Choosing operators to bound the splitting between two spin states: 8 electrons in 7 orbitals of molecular silicon dioxide with its Si–O3 bond stretched to 2.75 Å

Molecular silicon dioxide (O₂Si, SMILES O=[Si]=O, with its heavy atoms numbered from the left), with its Si–O3 bond stretched from 1.49 to 2.75 Å. It lies along z. Bond lengths in Å: O1–Si 1.49. We keep 8 electrons in 7 atom-centred combinations of RHF/cc-pVDZ orbitals, and freeze the other 22. They are 1 = s(Si), 2 = px(O3), 3 = px(O1), 4 = px(Si), 5 = py(O1), 6 = py(Si), 7 = pz(O3).

Let a_p and b_p remove an up and a down electron from orbital p, and E_pq = a_p†a_q + b_p†b_q. Then H = Σ h_pq E_pq + ½ Σ (pq|rs) (E_pq E_rs − δ_qr E_ps) is defined by these rounded integrals, with h_pq = h_qp and (pq|rs) = (qp|rs) = (rs|pq). Any others are set to zero. That can drop small repulsion integrals, apart from their mean field, which we add to h. With that and the rounding, this H is only a model of the active space. Energies are in millihartree.
h11 = −2438, h22 = −2369, h33 = −3064, h44 = −2172, h55 = −3064, h66 = −2171, h77 = −2413, h17 = −35, h23 = −1, h24 = −2, h34 = −84, h56 = −84
(11|11) = 456, (11|22) = 227, (11|33) = 247, (11|44) = 372, (11|55) = 247, (11|66) = 372, (11|77) = 238, (22|22) = 798, (22|33) = 126, (22|44) = 179, (22|55) = 126, (22|66) = 179, (22|77) = 724, (33|33) = 775, (33|44) = 295, (33|55) = 698, (33|66) = 287, (33|77) = 131, (44|44) = 385, (44|55) = 287, (44|66) = 341, (44|77) = 184, (55|55) = 775, (55|66) = 295, (55|77) = 131, (66|66) = 385, (66|77) = 185, (77|77) = 811
(13|13) = 2, (14|14) = 72, (15|15) = 2, (16|16) = 72, (17|17) = 3, (27|27) = 40, (34|34) = 7, (35|35) = 38, (46|46) = 22, (56|56) = 7
(11|17) = 3, (11|34) = −7, (11|56) = −7, (22|17) = −19, (22|23) = 5, (22|24) = −5, (22|34) = −6, (22|56) = −6, (33|24) = −3, (33|34) = −10, (33|56) = −8, (44|24) = −2, (44|34) = 3, (44|56) = 3, (55|24) = −3, (55|34) = −8, (55|56) = −9, (66|34) = 3, (66|56) = 4, (77|17) = −22, (77|23) = 4, (77|24) = −4, (77|34) = −6, (77|56) = −6
(13|14) = −7, (14|27) = 2, (15|16) = −7, (34|56) = 5, (35|46) = 4

Let E₁ be the lowest energy of this finite-basis H for 8 electrons with total spin 0 (sector 1), and E₂ that for 8 electrons with total spin 1 (sector 2), in the same orbitals. To bound E₂ − E₁ we need both energies from both sides. ⟨H⟩ is linear in the moments γ_pq = ⟨E_pq⟩ and Γ(pq|rs) = ⟨E_pq E_rs⟩ − δ_qr γ_ps, the spin-free one- and two-electron reduced density matrices (RDMs). As H is real, we can take the state to be real, with γ_pq = γ_qp and Γ(pq|rs) = Γ(rs|pq) = Γ(qp|sr). Minimizing ⟨H⟩ over all values of the moments that meet a chosen set of necessary conditions is a semidefinite program, and gives a lower bound (the variational 2-RDM method, or bootstrap).

Our operators are the excitations E_pq, the triplet excitations M_pq = √6 b_p†a_q, the singlet pairs S_pq = b_q a_p + b_p a_q, the triplet pairs T_pq = √6 a_q a_p, the hole pairs S† and T†, and c_p = √2 a_p and c†. The square roots only clear fractions. Averaging a state over all directions of its spin leaves γ and Γ unchanged, so we always do so, for trial states too. Then γ and Γ determine the averages of our operators' products. Normal ordering gives
⟨E_pq†E_rs⟩ = δ_pr γ_qs + Γ(qp|rs)
⟨S_pq†S_rs⟩ = Γ(pr|qs) + Γ(ps|qr)
For holes, add 2δ_pq w_rs + 2δ_rs w_pq − δ_ps w_rq − δ_rq w_ps to each Γ(pq|rs), where w = δ − γ.

The N-representability conditions that we impose are:
- Sum rules, two for the number of electrons and one for the total spin: in sector 1, Σ γ_pp = 8, Σ_r Γ(pq|rr) = 7γ_pq and Σ_r Γ(pr|rq) = −2γ_pq, and in sector 2, Σ γ_pp = 8, Σ_r Γ(pq|rr) = 7γ_pq and Σ Γ(pq|qp) = −20.
- Box bounds: 0 ≤ γ_pp ≤ 2, 0 ≤ Γ(pp|qq) ≤ 4, and any other γ is within ±1 and Γ within ±2.
- ⟨A†A⟩ ≥ 0 for each single operator A above.
- The square O†O has ⟨O†O⟩ ≥ 0 for every real combination O of the operators in a chosen basis, so that their moment matrix ⟨A†B⟩ is positive semidefinite. It has a block for each type of operator, and the constant 1 counts as type E. Complete blocks give the P (S, T), Q (S†, T†) and G (E, M) conditions.

This H is small enough to diagonalize, so we do that first. To make a trial state for each sector, we take the main kets of its exact lowest state, and optimize and round their amplitudes. Each trial state, which we don't normalize, gives an upper bound. In its kets, pq creates the singlet pair a_p†b_q† + a_q†b_p†, pp creates a_p†b_p†, and a lone p creates a_p†.
ψ₁ = 50|11 22 33 55⟩ + 36|11 22 33 56⟩ + 36|11 22 34 55⟩ − 33|11 33 55 77⟩ − 23|11 33 56 77⟩ − 23|11 34 55 77⟩ + 13|11 22 34 56⟩ + 11|11 22 33 66⟩ + 11|11 22 44 55⟩ + 10|17 22 33 55⟩ − 8|11 34 56 77⟩ + 8|17 22 33 56⟩ + 8|17 22 34 55⟩ − 7|11 44 55 77⟩ − 6|11 33 66 77⟩ − 5|22 33 44 55⟩ − 5|22 33 55 66⟩ − 4|22 33 44 56⟩ − 4|22 34 55 66⟩ + 3|17 22 34 56⟩ + 3|33 44 55 77⟩ + 3|33 44 56 77⟩ + 3|33 55 66 77⟩ + 3|34 55 66 77⟩ + 2|11 22 34 66⟩ + 2|11 22 44 56⟩ + 2|11 24 33 55⟩ + 2|17 22 33 66⟩ + 2|17 22 44 55⟩ + |11 24 33 56⟩ + |17 24 33 55⟩ + |17 24 33 56⟩
Its energy is U₁ ≈ −12899.478, and its correlation energy, counted from the determinant of its most occupied natural orbitals, is 74. The orbitals hold 1.91, 1.45, 1.59, 0.42, 1.60, 0.42 and 0.61 electrons.

ψ₂ = 50|11 33 55 2 7⟩ + 36|11 33 56 2 7⟩ + 36|11 34 55 2 7⟩ + 14|11 34 56 2 7⟩ + 11|11 33 66 2 7⟩ + 11|11 44 55 2 7⟩ + 9|33 55 77 1 2⟩ + 7|33 56 77 1 2⟩ + 7|34 55 77 1 2⟩ − 5|33 44 55 2 7⟩ − 5|33 55 66 2 7⟩ − 4|33 44 56 2 7⟩ − 4|34 55 66 2 7⟩ + 2|11 34 66 2 7⟩ + 2|11 44 56 2 7⟩ + 2|33 66 77 1 2⟩ + 2|34 56 77 1 2⟩ + 2|44 55 77 1 2⟩ + |11 35 46 2 7⟩
Its energy is U₂ ≈ −12975.791, and its correlation energy, counted from the determinant of its most occupied natural orbitals, is 53. The orbitals hold 1.94, 1.00, 1.59, 0.42, 1.59, 0.42 and 1.03 electrons, each rounded separately. We also solve each sector with complete blocks beforehand, and use those bounds and the exact energies to decide when to stop.

Each sector's gap is its U minus its lower bound, a gain is a rise of that bound, and the window on E₂ − E₁ is the sum of the two gaps. We use one basis for both sectors. We start from 70 operators, and add 16 by a quick search in sector 1 that, after each solve, takes the candidate with the highest estimated gain per operator. That gives this basis:
Complete blocks: M, T†
Block E: 1, E11, E22, E33, E34, E43, E44, E55, E56, E66, E77
Block S†: S11†, S22†, S44†, S66†, S77†
The bounds are then −13017.3 and −13058.9.

At each step we look for single operators or groups of up to three that would rule out either sector's minimizer, and shortlist them by cheap estimates that use the trial states. We try each candidate by solving both sectors again, and keep the one that narrows the window most per operator. Those that we show or work through are picked afterwards: the winner, the best for each sector alone, and a sample that favours the better ones. We give each with the lowest eigenvalue that its block would have at each sector's minimizer. It can gain only where that is negative. Choices are made before rounding, and ties or very near ties are broken arbitrarily. Gains, losses and computed bounds follow from the rounded gaps, so a very small gain or loss shows as zero. Moments, matrix entries, weights and other diagnostics are each rounded from unrounded values, so they can disagree in the last digits, or show as zero when small. Numbers are computed in floating point unless they are called proved. Proved bounds are rounded outwards, and their differences come from the printed numbers. By the minimizer we mean the optimal moments, taken near their analytic centre if they aren't unique.

The dual solution is a certificate: it writes ⟨H⟩ as the bound plus nonnegative terms, such as weighted squares. A term's slack is its value in ψ, so the slacks add up to the gap and show where the bound, or ψ, falls short. In a tight certificate, an operator's square can therefore have a large weight only if the operator nearly annihilates ψ. A certificate's split into squares isn't unique, so squares that we quote in different places can come from different splits.

Step 1. The gaps are 117.8 and 83.1. We try 21 candidates, and show 4.
The minimizer in sector 1 has Γ(11|55) = 2.27 (3.05 in ψ₁), Γ(11|66) = 0.63 (0.78 in ψ₁), Γ(16|61) = −0.51 (−0.39 in ψ₁; coefficient 72 in ⟨H⟩, counting every term with this moment), Γ(11|56) = 1.29, Γ(15|51) = −1.03 and Γ(15|61) = −0.64. For O = S16 − 0.5 S15,
⟨O†O⟩ = [Γ(11|66) + Γ(16|61)] + 0.25[Γ(11|55) + Γ(15|51)] − [Γ(11|56) + Γ(15|61)] = 0.12 + 0.31 − 0.65 = −0.22, against 0.066 in ψ₁.
add | eigenvalue in sector 1 | in sector 2 | gain in sector 1 | in sector 2
E12, E47, E72 | −0.074 | −0.72 | 0.2 | 6.5
E71 | −0.21 | −0.47 | 16.2 | 23.0
S15, S16 | −0.18 | −0.17 | 8.6 | 7.9
S56† | −0.0028 | −0.0067 | 0.0 | 0.0
We keep E71, which moves an electron from s(Si) to pz(O3). The new certificate in sector 2 has E71 in the square of E11 + 0.9 E44 + 0.19 E71 − 4.69 + …, with weight 136.

Step 2. The gaps are 101.6 and 60.1. We try 18 candidates, and show 9.
Sector 1. Slack in each block or other part of the certificate, leaving out any that rounds to zero: single operators 11, E 30, M 40, S† 16, T† 5.
Sector 1. Terms with most slack, taking at most one from each block: the square of E33 + 0.8 E55 − 0.6 E77 − 1.62 + … with weight 217 has 20; the square of S11† + 0.29 S66† + 0.25 S44† + 0.14 S22† + … with weight 64 has 14.
Sector 2. Terms with most slack: the square of E33 + 0.89 E55 + 0.53 E66 − 3.89 + … with weight 430 has 11; the square of S11† + 0.25 S66† + 0.23 S44† + 0.03 S77† + … with weight 76 has 7; the square of M11 − 0.52 M44 + 0.39 M71 − 0.37 M17 + … with weight 27 has 7.
Sector 2. The off-diagonal moments that lower the minimizer's energy most, relative to ψ₂, are γ17 = 0.42 (0.18 in ψ₂; coefficient −70 in ⟨H⟩), Γ(14|41) = −0.55 (−0.40 in ψ₂; coefficient 72 in ⟨H⟩), Γ(16|16) = −0.24 (−0.12 in ψ₂; coefficient 72 in ⟨H⟩) and Γ(17|77) = 0.33 (0.18 in ψ₂; coefficient −44 in ⟨H⟩).
The minimizer in sector 1 has Γ(55|55) = 0.93 (1.22 in ψ₁), Γ(11|11) = 1.26 (1.85 in ψ₁), Γ(15|15) = −0.093 (−0.01 in ψ₁; coefficient 2 in ⟨H⟩), γ11 = 1.57, γ44 = 0.61, γ55 = 1.464, Γ(14|14) = −0.19, Γ(44|44) = 0.01 and Γ(45|45) = −0.15. For O = S55† + 0.6 S11† + 0.3 S44†,
⟨O†O⟩ = [4 − 4γ55 + 2Γ(55|55)] + 0.36[4 − 4γ11 + 2Γ(11|11)] + 0.09[4 − 4γ44 + 2Γ(44|44)] + 2.4Γ(15|15) + 1.2Γ(45|45) + 0.72Γ(14|14) = 0.00 + 0.09 + 0.14 − 0.22 − 0.18 − 0.14 = −0.31, against 0.17 in ψ₁.
add | eigenvalue 1 | eigenvalue 2 | gain 1 | gain 2
E17, E23, E24 | −0.18 | −0.50 | 15.1 | 16.2
E24 | −0.072 | −0.32 | 2.3 | 2.3
E32 | −0.024 | −0.088 | 0.8 | 1.4
E35, E46, E53 | −0.18 | −0.11 | 6.7 | 5.2
E65 | −0.19 | −0.16 | 14.8 | 14.0
S23† | −0.17 | −0.26 | 1.4 | 0.6
S33†, S55† | −0.56 | −0.40 | 10.4 | 9.8
S55† | −0.21 | −0.17 | 4.0 | 5.1
S56† | −0.00053 | −0.0076 | 0.0 | 0.0
We keep E65, which moves an electron from py(O1) to py(Si). The new certificate in sector 1 has E65 in the square of E33 + 0.91 E55 + 0.22 E65 − 0.07 E22 − 2.95 + …, with weight 188, and its cross terms with E65 supply −5.5 of the coefficient −12 of Γ(22|56) in ⟨H⟩.

Step 3. The gaps are 86.8 and 46.1. We try 18 candidates, and show 6.
The minimizer in sector 1 has Γ(11|11) = 1.25 (1.85 in ψ₁). For A = S11†, B = S44†, C = S66† and D = S24†,
⟨A†A⟩ = 4 − 4γ11 + 2Γ(11|11) = 0.246
⟨A†B⟩ = 2Γ(14|14) = −0.398, ⟨B†B⟩ = 4 − 4γ44 + 2Γ(44|44) = 1.73
⟨A†C⟩ = 2Γ(16|16) = −0.482, ⟨B†C⟩ = 2Γ(46|46) = −0.19, ⟨C†C⟩ = 4 − 4γ66 + 2Γ(66|66) = 1.91
⟨A†D⟩ = 2Γ(12|14) = −0.073, ⟨B†D⟩ = −2γ24 + 2Γ(24|44) = −0.47, ⟨C†D⟩ = 2Γ(26|46) = 0.00, ⟨D†D⟩ = 2 − γ22 − γ44 + Γ(22|44) + Γ(24|42) = 0.95
So O = A + 0.3B + 0.3C + 0.2D has ⟨O†O⟩ = −0.036, against 0.21 in ψ₁.
add | eigenvalue 1 | eigenvalue 2 | gain 1 | gain 2
E17 | −0.089 | −0.21 | 10.6 | 10.9
E42 | −0.080 | −0.11 | 2.3 | 3.2
S23†, S33†, S55† | −0.61 | −0.37 | 7.4 | 4.3
S24† | −0.056 | −0.057 | 0.5 | 0.1
S34† | −0.081 | −0.082 | 0.4 | 0.1
S56† | −0.090 | −0.062 | 0.5 | 0.1
We keep E17, which moves an electron from pz(O3) to s(Si). Since E17 puts an electron into the nearly full s(Si), it nearly annihilates ψ₂, and its square averages to only 0.046 there. The new certificate in sector 2 has E17 in the square of E55 + 0.99 E33 − 0.1 E17 − 5.46 + …, with weight 369.

Step 4. The gaps are 76.2 and 35.2. We try 17 candidates, and show 7.
Sector 1. Off the diagonal, the energy is lowered most by Γ(27|72) = −0.84 (−0.06 in ψ₁; coefficient 40 in ⟨H⟩), Γ(14|41) = −0.59 (−0.39 in ψ₁; coefficient 72 in ⟨H⟩) and Γ(16|61) = −0.55 (−0.39 in ψ₁; coefficient 72 in ⟨H⟩).
The minimizer in sector 1 has Γ(35|35) = −0.17 (0.00 in ψ₁; coefficient 38 in ⟨H⟩) and Γ(33|33) = 1.09 (1.22 in ψ₁). For A = S33† and B = S55†,
⟨A†A⟩ = 4 − 4γ33 + 2Γ(33|33) = 0
⟨A†B⟩ = 2Γ(35|35) = −0.35, ⟨B†B⟩ = 4 − 4γ55 + 2Γ(55|55) = 0
So O = A + B has ⟨O†O⟩ = −0.70, against 0.11 in ψ₁.
add | eigenvalue 1 | eigenvalue 2 | gain 1 | gain 2
E15, E16, E51 | −0.19 | −0.066 | 3.6 | 1.3
E32 | −0.040 | −0.21 | 0.9 | 1.9
E42 | −0.060 | −0.16 | 1.7 | 2.6
S15, S16 | −0.16 | −0.054 | 4.6 | 1.3
S22, S24 | 0.27 | −0.55 | 0.0 | 0.9
S33†, S55† | −0.55 | −0.42 | 5.8 | 4.0
S55† | −0.26 | −0.25 | 1.0 | 1.0
We keep S33† and S55†.

Step 5. The gaps are 70.4 and 31.2. We try 16 candidates, and show 7.
Sector 1. Terms with most slack: the square of S11† + 0.29 S66† + 0.28 S44† + 0.2 S33† + … with weight 60 has 14; the square of E55 + 0.99 E33 − 0.81 E77 − 1.57 + … with weight 165 has 12; the square of M44 − 0.93 M11 + 0.64 M33 + 0.57 M17 + … with weight 8.5 has 5.
Sector 2. Terms with most slack: the square of S11† + 0.2 S66† + 0.19 S44† + 0.12 S33† + … with weight 87 has 6; the square of E33 + 0.99 E55 + 0.24 E44 − 3.5 + … with weight 315 has 4.3.
The minimizer in sector 1 has Γ(11|11) = 1.26 (1.85 in ψ₁) and Γ(15|16) = 0.24 (0.06 in ψ₁; coefficient −14 in ⟨H⟩). For A = S11†, B = S34† and C = S56†,
⟨A†A⟩ = 4 − 4γ11 + 2Γ(11|11) = 0.30
⟨A†B⟩ = 2Γ(13|14) = 0.46, ⟨B†B⟩ = 2 − γ33 − γ44 + Γ(33|44) + Γ(34|43) = 0.69
⟨A†C⟩ = 2Γ(15|16) = 0.48, ⟨B†C⟩ = Γ(35|46) + Γ(36|45) = −0.12, ⟨C†C⟩ = 2 − γ55 − γ66 + Γ(55|66) + Γ(56|65) = 0.69
So O = A − 0.6B − 0.6C has ⟨O†O⟩ = −0.42, against 0.31 in ψ₁.
add | eigenvalue 1 | eigenvalue 2 | gain 1 | gain 2
E24 | −0.10 | −0.42 | 2.6 | 2.5
E42 | −0.059 | −0.19 | 1.8 | 2.7
S15, S16 | −0.17 | −0.055 | 5.6 | 1.5
S23† | −0.11 | −0.27 | 1.0 | 0.7
S34† | −0.26 | −0.070 | 4.4 | 1.5
S34†, S56† | −0.41 | −0.091 | 10.9 | 3.3
S56† | −0.27 | −0.067 | 4.8 | 1.2
We keep S34† and S56†. The operator S56† + 0.5 S66† puts an electron into the bonding combination of py(O1) and py(Si), φ5 + 0.5φ6 (where φ_p is orbital p), which already holds 1.94 electrons. So its square averages to only 0.089 in ψ₁, against 0.76 for S56† alone. The new certificate in sector 1 has S56† in the square of S55† + 0.64 S56† + 0.25 S66† − 0.13 S11† + …, with weight 43, and its cross terms with S56† supply −137 of the coefficient −168 of γ56 in ⟨H⟩.

Step 6. The gaps are 59.5 and 27.92. We try 14 candidates, and show 10.
Sector 2. Off the diagonal, the energy is lowered most by Γ(16|16) = −0.24 (−0.12 in ψ₂; coefficient 72 in ⟨H⟩), Γ(14|14) = −0.20 (−0.12 in ψ₂; coefficient 72 in ⟨H⟩) and Γ(14|41) = −0.48 (−0.40 in ψ₂; coefficient 72 in ⟨H⟩).
The minimizer in sector 2 has Γ(22|24) = 0.37 (0.00 in ψ₂; coefficient −10 in ⟨H⟩) and γ24 = 0.22 (0.00 in ψ₂; coefficient −4 in ⟨H⟩). For A = E24, B = E22 and C = E77,
⟨A†A⟩ = γ44 + Γ(24|42) = 0.13
⟨A†B⟩ = γ24 + Γ(22|24) = 0.59, ⟨B†B⟩ = γ22 + Γ(22|22) = 1.05
⟨A†C⟩ = Γ(24|77) = 0.07, ⟨B†C⟩ = Γ(22|77) = 1.08, ⟨C†C⟩ = γ77 + Γ(77|77) = 1.23
So O = A − 0.8B + 0.5C has ⟨O†O⟩ = −0.63, against 0.30 in ψ₂.
add | eigenvalue 1 | eigenvalue 2 | gain 1 | gain 2
E14, E72 | −0.029 | −0.21 | 0.3 | 0.58
E23 | −0.051 | −0.067 | 0.9 | 0.89
E23, E24 | −0.18 | −0.56 | 4.2 | 3.63
E24 | −0.12 | −0.45 | 2.5 | 2.47
E42 | −0.078 | −0.21 | 2.2 | 2.51
S15, S16 | −0.18 | −0.034 | 6.1 | 0.80
S22, S23, S24 | 0.10 | −0.80 | 0.0 | 1.33
S22, S24 | 0.33 | −0.63 | 0.0 | 0.88
S17† | −0.062 | −0.24 | 0.6 | 0.34
S23† | −0.16 | −0.22 | 0.8 | 0.77
We keep E24, which moves an electron from px(Si) to px(O3).

Step 7. The gaps are 57.0 and 25.45. We try 14 candidates, and show 8.
Sector 1. Slack by part: single operators 7, E 15, M 16, S† 16, T† 3.
Sector 2. Slack by part: single operators 3.1, E 6.6, M 8.9, S† 5.5, T† 1.4.
The minimizer in sector 2 has Γ(14|27) = −0.20 (0.00 in ψ₂; coefficient 4 in ⟨H⟩), Γ(14|72) = −0.22 (0.00 in ψ₂; coefficient 4 in ⟨H⟩), γ22 = 1.02, γ44 = 0.48, γ77 = 1.07, Γ(14|41) = −0.47, Γ(27|27) = 0.00 and Γ(27|72) = −0.98. For O = E14 + 0.7 E72 + 0.6 E27,
⟨O†O⟩ = [γ44 + Γ(14|41)] + 0.49[γ22 + Γ(27|72)] + 0.36[γ77 + Γ(27|72)] + 1.4Γ(14|27) + 1.2Γ(14|72) + 0.84Γ(27|27) = 0.01 + 0.02 + 0.03 − 0.28 − 0.26 + 0.00 = −0.48, against 0.035 in ψ₂.
add | eigenvalue 1 | eigenvalue 2 | gain 1 | gain 2
E14, E27 | −0.0079 | −0.17 | 0.0 | 0.37
E14, E27, E72 | −0.072 | −0.26 | 0.6 | 0.84
E14, E41, E72 | −0.11 | −0.23 | 2.2 | 0.98
E23 | −0.10 | −0.16 | 1.7 | 1.16
E42 | −0.041 | −0.10 | 1.9 | 1.94
S13, S14 | −0.13 | −0.0072 | 3.2 | 0.02
S15, S16 | −0.18 | −0.031 | 5.9 | 0.69
S17†, S24† | −0.20 | −0.35 | 1.0 | 1.60
We keep E42, which moves an electron from px(O3) to px(Si). The new certificate in sector 2 has E42 in the square of E44 + 0.77 E33 + 0.26 E55 − 0.1 E42 − 2.94 + …, with weight 90, and its cross terms with E42 supply −4.6 of the coefficient −6 of Γ(24|55) in ⟨H⟩.

Step 8. The gaps are 55.1 and 23.51. We try 13 candidates, and show 6.
The minimizer in sector 2 has Γ(22|23) = −0.20 (0.00 in ψ₂; coefficient 10 in ⟨H⟩). For A = S22† and B = S23†,
⟨A†A⟩ = 4 − 4γ22 + 2Γ(22|22) = 0.00
⟨A†B⟩ = −2γ23 + 2Γ(22|23) = −0.27, ⟨B†B⟩ = 2 − γ22 − γ33 + Γ(22|33) + Γ(23|32) = 0.16
So O = A + 0.8B has ⟨O†O⟩ = −0.33, against 0.13 in ψ₂.
add | eigenvalue 1 | eigenvalue 2 | gain 1 | gain 2
E14, E41 | −0.078 | −0.018 | 1.8 | 0.23
E14, E41, E72 | −0.12 | −0.28 | 2.7 | 1.25
E23 | −0.090 | −0.18 | 2.1 | 1.56
S15, S16 | −0.18 | −0.023 | 5.7 | 0.42
S17† | −0.14 | −0.15 | 0.6 | 0.36
S23† | −0.076 | −0.23 | 0.3 | 0.30
We keep E23, which moves an electron from px(O1) to px(O3). The operator E23 − 2.1 E24 takes an electron from the antibonding combination of px(O1) and px(Si), φ3 − 2.1φ4, which holds only 0.07 electrons. So its square averages to only 0.13 in ψ₁, against 0.44 for E23 alone.

Step 9. The gaps are 53.0 and 21.95. We try 12 candidates, and show 5.
Sector 1. Off the diagonal, the energy is lowered most by Γ(27|72) = −0.72 (−0.06 in ψ₁; coefficient 40 in ⟨H⟩), Γ(14|41) = −0.57 (−0.39 in ψ₁; coefficient 72 in ⟨H⟩) and Γ(16|61) = −0.56 (−0.39 in ψ₁; coefficient 72 in ⟨H⟩).
The minimizer in sector 2 has γ24 = 0.10 (0.00 in ψ₂; coefficient −4 in ⟨H⟩) and γ22 = 1.018 (1.000 in ψ₂). For A = S22† and B = S24†,
⟨A†A⟩ = 4 − 4γ22 + 2Γ(22|22) = 0.000
⟨A†B⟩ = −2γ24 + 2Γ(22|24) = −0.18, ⟨B†B⟩ = 2 − γ22 − γ44 + Γ(22|44) + Γ(24|42) = 0.85
So O = A + 0.2B has ⟨O†O⟩ = −0.038, against 0.032 in ψ₂.
add | eigenvalue 1 | eigenvalue 2 | gain 1 | gain 2
E15, E16, E61 | −0.12 | −0.033 | 4.2 | 0.75
E35, E46 | −0.083 | −0.051 | 0.6 | 3.53
S15, S16 | −0.17 | −0.023 | 5.2 | 0.42
S17† | −0.19 | −0.10 | 0.5 | 0.31
S24† | −0.0094 | −0.045 | 0.0 | 0.27
We keep S15 and S16. The operator S15 − 2.1 S16 takes an electron from the antibonding combination of py(O1) and py(Si), φ5 − 2.1φ6, which holds only 0.07 electrons. So its square averages to only 0.28 in ψ₁, against 1.5 for S15 alone. The new certificate in sector 1 has S15 in the square of S16 − 0.41 S15, with weight 48.

Step 10. The gaps are 47.8 and 21.53. We try 14 candidates, and show 9.
Sector 2. Terms with most slack: the square of S11† + 0.19 S66† + 0.18 S44† + 0.16 S55† + … with weight 98 has 4.2; the square of E55 + 0.81 E33 + 0.47 E66 − 3.34 + … with weight 316 has 2.7.
The minimizer in sector 2 has Γ(46|64) = −0.14 (−0.06 in ψ₂; coefficient 22 in ⟨H⟩), γ55 = 1.57, γ66 = 0.45, Γ(35|53) = −1.23 and Γ(35|64) = −0.368. For O = E35 + E46,
⟨O†O⟩ = [γ55 + Γ(35|53)] + [γ66 + Γ(46|64)] + 2Γ(35|64) = 0.340 + 0.310 − 0.736 = −0.086, against 0.013 in ψ₂.
add | eigenvalue 1 | eigenvalue 2 | gain 1 | gain 2
E14, E72 | −0.029 | −0.25 | 0.3 | 0.71
E32 | −0.0083 | −0.047 | 0.1 | 0.05
E35, E46 | −0.059 | −0.047 | 0.3 | 3.11
E35, E46, E64 | −0.13 | −0.052 | 0.7 | 3.16
E53, E64 | −0.075 | −0.042 | 0.6 | 2.09
E63, E64 | −0.11 | −0.00058 | 1.4 | 0.00
S36, S46 | −0.080 | −0.0073 | 1.4 | 0.02
S67 | −0.00071 | −0.0022 | 0.0 | 0.02
S23† | −0.029 | −0.083 | 0.0 | 0.10
We keep E35 and E46. To see why E35 and E46 go together, note that E35|11 34 55 2 7⟩ = −E46|11 33 56 2 7⟩. These kets have amplitudes 36 and 36 in ψ₂, so they cancel in E35 + E46. Its square averages to 0.013 in ψ₂, against 0.36 for E35 alone. The new certificate in sector 2 has E46 in the square of E46 + E35, with weight 52.

Step 11. The gaps are 47.5 and 18.42. We try 23 candidates, and show 5.
Sector 1. Terms with most slack: the square of S11† + 0.28 S66† + 0.27 S44† + 0.18 S55† + … with weight 69 has 12; the square of E77 + 0.96 E22 − 0.91 E33 − 0.9 E55 + … with weight 151 has 6.
The minimizer in sector 1 has Γ(46|64) = −0.289 (−0.05 in ψ₁; coefficient 22 in ⟨H⟩), γ33 = 1.55, γ55 = 1.559, γ66 = 0.548, Γ(35|35) = −0.003, Γ(35|46) = −0.081, Γ(35|53) = −1.181 and Γ(35|64) = −0.313. For O = E46 + 0.8 E35 + 0.2 E53,
⟨O†O⟩ = [γ66 + Γ(46|64)] + 0.64[γ55 + Γ(35|53)] + 0.04[γ33 + Γ(35|53)] + 1.6Γ(35|64) + 0.4Γ(35|46) + 0.32Γ(35|35) = 0.2590 + 0.2419 + 0.0148 − 0.5008 − 0.0324 − 0.0010 = −0.0185, against 0.044 in ψ₁.
add | eigenvalue 1 | eigenvalue 2 | gain 1 | gain 2
E14, E41 | −0.048 | 0 | 1.2 | 0.00
E53 | −0.011 | −0.000003 | 0.1 | 0.00
E54 | −0.044 | −0.00042 | 0.2 | 0.03
S36, S46 | −0.072 | 0 | 1.2 | 0.00
S35†, S45† | −0.12 | −0.050 | 3.9 | 2.65
We keep S35† and S45†. The operator S45† + 2.1 S35† puts an electron into the bonding combination of px(Si) and px(O1), φ4 + 2.1φ3, which already holds 1.94 electrons. So its square averages to only 0.057 in ψ₁, against 0.36 for S45† alone. The new certificate in sector 1 has S45† in the square of S35† + 0.2 S45†, with weight 93, and its cross terms with S45† supply −38 of the coefficient −168 of γ34 in ⟨H⟩.

Step 12. The gaps are 43.6 and 15.77. We try 23 candidates, and show 11.
The minimizer in sector 1 has Γ(46|64) = −0.303 (−0.05 in ψ₁; coefficient 22 in ⟨H⟩), Γ(46|46) = −0.09 (0.01 in ψ₁; coefficient 22 in ⟨H⟩), Γ(35|46) = −0.10 (0.00 in ψ₁; coefficient 8 in ⟨H⟩), γ44 = 0.52, γ55 = 1.55, γ66 = 0.57, Γ(35|53) = −1.17 and Γ(35|64) = −0.322. For O = E46 + 0.9 E35 + 0.6 E64,
⟨O†O⟩ = [γ66 + Γ(46|64)] + 0.81[γ55 + Γ(35|53)] + 0.36[γ44 + Γ(46|64)] + 1.8Γ(35|64) + 1.2Γ(46|46) + 1.08Γ(35|46) = 0.267 + 0.308 + 0.078 − 0.580 − 0.108 − 0.108 = −0.143, against 0.16 in ψ₁.
add | eigenvalue 1 | eigenvalue 2 | gain 1 | gain 2
E14, E27, E72 | −0.056 | −0.29 | 0.5 | 0.92
E26 | −0.0013 | −0.00069 | 0.0 | 0.00
E32 | −0.017 | −0.062 | 0.2 | 0.06
E36 | −0.10 | −0.00030 | 1.8 | 0.00
E45 | −0.036 | −0.0017 | 0.6 | 0.07
E45, E53, E64 | −0.19 | −0.0065 | 1.5 | 0.10
E53, E64 | −0.17 | −0.0044 | 1.2 | 0.03
E64 | −0.063 | −0.00015 | 0.4 | 0.01
S23† | −0.029 | −0.14 | 0.1 | 0.05
S36† | −0.081 | −0.017 | 1.8 | 0.26
S46† | −0.030 | −0.0068 | 0.2 | 0.15
We keep S36†, which puts a singlet pair into px(O1) and py(Si). The operator S36† + 2.1 S35† puts an electron into the bonding combination of py(Si) and py(O1), φ6 + 2.1φ5, which already holds 1.94 electrons. So its square averages to only 0.059 in ψ₁, against 0.36 for S36† alone. The new certificate in sector 1 has S36† in the square of S36† − 0.77 S45† + 0.63 S35†, with weight 24, and its cross terms with S36† supply −30 of the coefficient −168 of γ56 in ⟨H⟩.

Step 13. The gaps are 41.8 and 15.51. We try 24 candidates, and show 6.
The minimizer in sector 1 has Γ(33|56) = 1.03 (1.23 in ψ₁; coefficient −16 in ⟨H⟩) and γ66 = 0.57 (0.42 in ψ₁). For A = S36†, B = S35† and C = S46†,
⟨A†A⟩ = 2 − γ33 − γ66 + Γ(33|66) + Γ(36|63) = 0.27
⟨A†B⟩ = −γ56 + Γ(33|56) + Γ(35|63) = −0.08, ⟨B†B⟩ = 2 − γ33 − γ55 + Γ(33|55) + Γ(35|53) = 0.02
⟨A†C⟩ = −γ34 + Γ(34|66) + Γ(36|64) = −0.57, ⟨B†C⟩ = Γ(34|56) + Γ(36|54) = −0.06, ⟨C†C⟩ = 2 − γ44 − γ66 + Γ(44|66) + Γ(46|64) = 0.92
So O = A + 0.8B + 0.6C has ⟨O†O⟩ = −0.26, against 0.069 in ψ₁.
add | eigenvalue 1 | eigenvalue 2 | gain 1 | gain 2
E26 | −0.0012 | −0.0010 | 0.0 | 0.01
E36 | −0.083 | −0.000022 | 0.9 | 0.00
E45 | −0.0080 | −0.00045 | 0.3 | 0.02
S24† | −0.016 | −0.040 | 0.1 | 0.23
S25† | −0.00038 | −0.00025 | 0.0 | 0.00
S46† | −0.16 | −0.016 | 3.0 | 0.39
We keep S46†, which puts a singlet pair into px(Si) and py(Si).

Step 14. The gaps are 38.8 and 15.12. We try 23 candidates, and show 7.
Sector 2. Terms with most slack: the square of S11† + 0.17 S66† + 0.16 S44† + 0.15 S33† + … with weight 103 has 3.7; the square of M11 − 0.51 M44 − 0.36 M66 + 0.21 M43 + … with weight 37 has 2.3.
Sector 2. Off the diagonal, the energy is lowered most by Γ(16|16) = −0.21 (−0.12 in ψ₂; coefficient 72 in ⟨H⟩), Γ(14|14) = −0.19 (−0.12 in ψ₂; coefficient 72 in ⟨H⟩), Γ(17|77) = 0.22 (0.18 in ψ₂; coefficient −44 in ⟨H⟩) and γ17 = 0.200 (0.177 in ψ₂; coefficient −70 in ⟨H⟩).
The minimizer in sector 2 has Γ(14|27) = −0.27 (0.00 in ψ₂; coefficient 4 in ⟨H⟩), γ11 = 1.88, γ22 = 1.01, γ44 = 0.45, Γ(14|14) = −0.19, Γ(14|41) = −0.41, Γ(14|72) = −0.19 and Γ(27|72) = −0.98. For O = E14 + E72 + 0.2 E41,
⟨O†O⟩ = [γ44 + Γ(14|41)] + [γ22 + Γ(27|72)] + 0.04[γ11 + Γ(14|41)] + 2Γ(14|27) + 0.4Γ(14|14) + 0.4Γ(14|72) = 0.04 + 0.03 + 0.06 − 0.54 − 0.08 − 0.08 = −0.57, against 0.037 in ψ₂.
add | eigenvalue 1 | eigenvalue 2 | gain 1 | gain 2
E14, E27, E72 | −0.077 | −0.29 | 0.8 | 0.94
E14, E41 | −0.054 | 0 | 2.2 | 0.00
E14, E41, E72 | −0.089 | −0.28 | 2.8 | 0.85
E32 | −0.036 | −0.079 | 0.1 | 0.11
E52 | −0.00080 | −0.00017 | 0.0 | 0.00
E53, E64 | −0.16 | −0.0014 | 1.8 | 0.02
S26† | −0.0028 | −0.0020 | 0.0 | 0.01
We keep E14, E41 and E72.

Step 15. The gaps are 36.0 and 14.27. We try 26 candidates, and show 8.
The minimizer in sector 1 has Γ(16|61) = −0.543 (−0.39 in ψ₁; coefficient 72 in ⟨H⟩), Γ(16|16) = −0.26 (−0.12 in ψ₁; coefficient 72 in ⟨H⟩), Γ(15|61) = −0.60 (−0.70 in ψ₁; coefficient −14 in ⟨H⟩), γ11 = 1.70, γ55 = 1.58, γ56 = 0.66, γ66 = 0.543, Γ(15|16) = 0.16 and Γ(15|51) = −1.38. For O = E16 − 0.3 E15 + 0.3 E61,
⟨O†O⟩ = [γ66 + Γ(16|61)] + 0.09[γ55 + Γ(15|51)] + 0.09[γ11 + Γ(16|61)] − 0.6[γ56 + Γ(15|61)] + 0.6Γ(16|16) − 0.18Γ(15|16) = 0.000 + 0.018 + 0.104 − 0.036 − 0.156 − 0.029 = −0.099, against 0.076 in ψ₁.
add | eigenvalue 1 | eigenvalue 2 | gain 1 | gain 2
E15, E16, E61 | −0.088 | −0.018 | 3.8 | 0.18
E16, E61 | −0.056 | −0.0094 | 2.6 | 0.04
E36 | −0.044 | −0.00063 | 0.4 | 0.01
E45 | −0.020 | −0.00060 | 0.5 | 0.03
E53 | −0.010 | −0.000066 | 0.2 | 0.00
S25, S26 | 0 | −0.059 | 0.0 | 0.01
S17† | −0.13 | −0.077 | 0.3 | 0.26
S25† | −0.0050 | −0.0035 | 0.1 | 0.02
We keep E15, E16 and E61.

Step 16. The gaps are 32.2 and 14.09. We try 26 candidates, and show 6.
The minimizer in sector 1 has Γ(46|64) = −0.263 (−0.05 in ψ₁; coefficient 22 in ⟨H⟩), γ55 = 1.568, γ56 = 0.670, γ66 = 0.532, Γ(35|53) = −1.17, Γ(35|54) = −0.505, Γ(35|64) = −0.326, Γ(45|54) = −0.42 and Γ(45|64) = −0.126. For O = E46 + 0.5 E35 − 0.3 E45,
⟨O†O⟩ = [γ66 + Γ(46|64)] + 0.25[γ55 + Γ(35|53)] + 0.09[γ55 + Γ(45|54)] + Γ(35|64) − 0.6[γ56 + Γ(45|64)] − 0.3Γ(35|54) = 0.269 + 0.100 + 0.103 − 0.326 − 0.326 + 0.152 = −0.028, against 0.030 in ψ₁.
add | eigenvalue 1 | eigenvalue 2 | gain 1 | gain 2
E13 | −0.036 | −0.026 | 0.7 | 0.07
E27 | −0.011 | −0.11 | 0.0 | 0.22
E45 | −0.025 | −0.00031 | 0.6 | 0.01
E64 | −0.050 | −0.00014 | 1.1 | 0.01
E74 | −0.011 | −0.061 | 0.1 | 0.03
E76 | −0.0061 | −0.00080 | 0.0 | 0.00
We keep E64, which moves an electron from px(Si) to py(Si). The new certificate in sector 1 has E64 in the square of E46 + 0.81 E35 + 0.15 E64, with weight 38, and its cross terms with E64 supply 11 of the coefficient 22 of Γ(46|46) in ⟨H⟩.

Step 17. The gaps are 31.1 and 14.08. We try 28 candidates, and show 8.
The minimizer in sector 2 has Γ(26|62) = −0.325 (−0.21 in ψ₂; coefficient 0 in ⟨H⟩), Γ(22|55) = 1.61, Γ(22|56) = 0.740, Γ(22|66) = 0.432, Γ(25|52) = −0.70 and Γ(25|62) = −0.365. For O = S26 − 0.4 S25,
⟨O†O⟩ = [Γ(22|66) + Γ(26|62)] + 0.16[Γ(22|55) + Γ(25|52)] − 0.8[Γ(22|56) + Γ(25|62)] = 0.107 + 0.146 − 0.300 = −0.047, against 0.043 in ψ₂.
add | eigenvalue 1 | eigenvalue 2 | gain 1 | gain 2
E27 | −0.011 | −0.11 | 0.1 | 0.22
E27, E37, E47 | −0.012 | −0.23 | 0.1 | 0.22
E32 | −0.047 | −0.094 | 0.2 | 0.19
E36, E53, E63 | −0.094 | −0.0036 | 1.5 | 0.03
E37 | −0.0015 | −0.018 | 0.1 | 0.00
E53 | −0.056 | −0.00071 | 0.9 | 0.00
S12, S37, S47 | 0 | −0.021 | 0.0 | 0.00
S25, S26 | 0 | −0.041 | 0.0 | 0.00
We keep E53, which moves an electron from px(O1) to py(O1). Note that E53|11 22 33 56⟩ = −E64|11 22 34 55⟩. These kets have amplitudes 36 and 36 in ψ₁, so they cancel in E53 + E64. Its square averages to 0.018 in ψ₁, against 0.37 for E53 alone. The new certificate in sector 1 has E53 in the square of E64 + 0.8 E53 + 0.08 E46 + …, with weight 18, and its cross terms with E53 supply 2.4 of the coefficient 8 of Γ(35|46) in ⟨H⟩.

With 26 operators added, the gaps are 30.2 and 14.08. We stop here to keep the program small. Complete blocks would leave 22.66 and 10.80.

The sum-of-squares certificate for the conditions that we chose, rounded to rational numbers and verified in exact arithmetic, proves E₁ ≥ −12929.7. These are some of its main squares:
weight | operator | slack
309 | E77 + 0.97 E22 − 0.17 E71 − 1.99 + … | 4.9
206 | E33 + 0.9 E55 − 0.4 E34 − 2.6 + … | 2.4
75 | T35† + 0.32 T45† + 0.31 T36† + 0.15 T46† | 0.4
17 | S22† + 0.59 S77† + … | 0.2

The sum-of-squares certificate for the conditions that we chose, rounded to rational numbers and verified in exact arithmetic, proves E₂ ≥ −12989.87. These are some of its main squares:
weight | operator | slack
501 | E33 + 0.92 E55 + 0.69 E44 − 4.48 + … | 1.8
191 | E66 + 0.7 E11 + 0.62 E44 − 2.81 + … | 0.9
94 | T35† + 0.31 T36† + 0.29 T45† + 0.15 T46† + … | 0.1
65 | E44 − 0.86 E55 + 0.42 E56 + 0.39 E11 + … | 1.6

With the trial states, we have proved −12929.7 ≤ E₁ ≤ −12899.4 and −12989.9 ≤ E₂ ≤ −12975.7, and so −90.5 ≤ E₂ − E₁ ≤ −46.0. In particular, sector 2 is the lower. This holds for this rounded H, and is not a bound for the real molecule. Our earlier diagonalization gave E₂ − E₁ ≈ −74.1.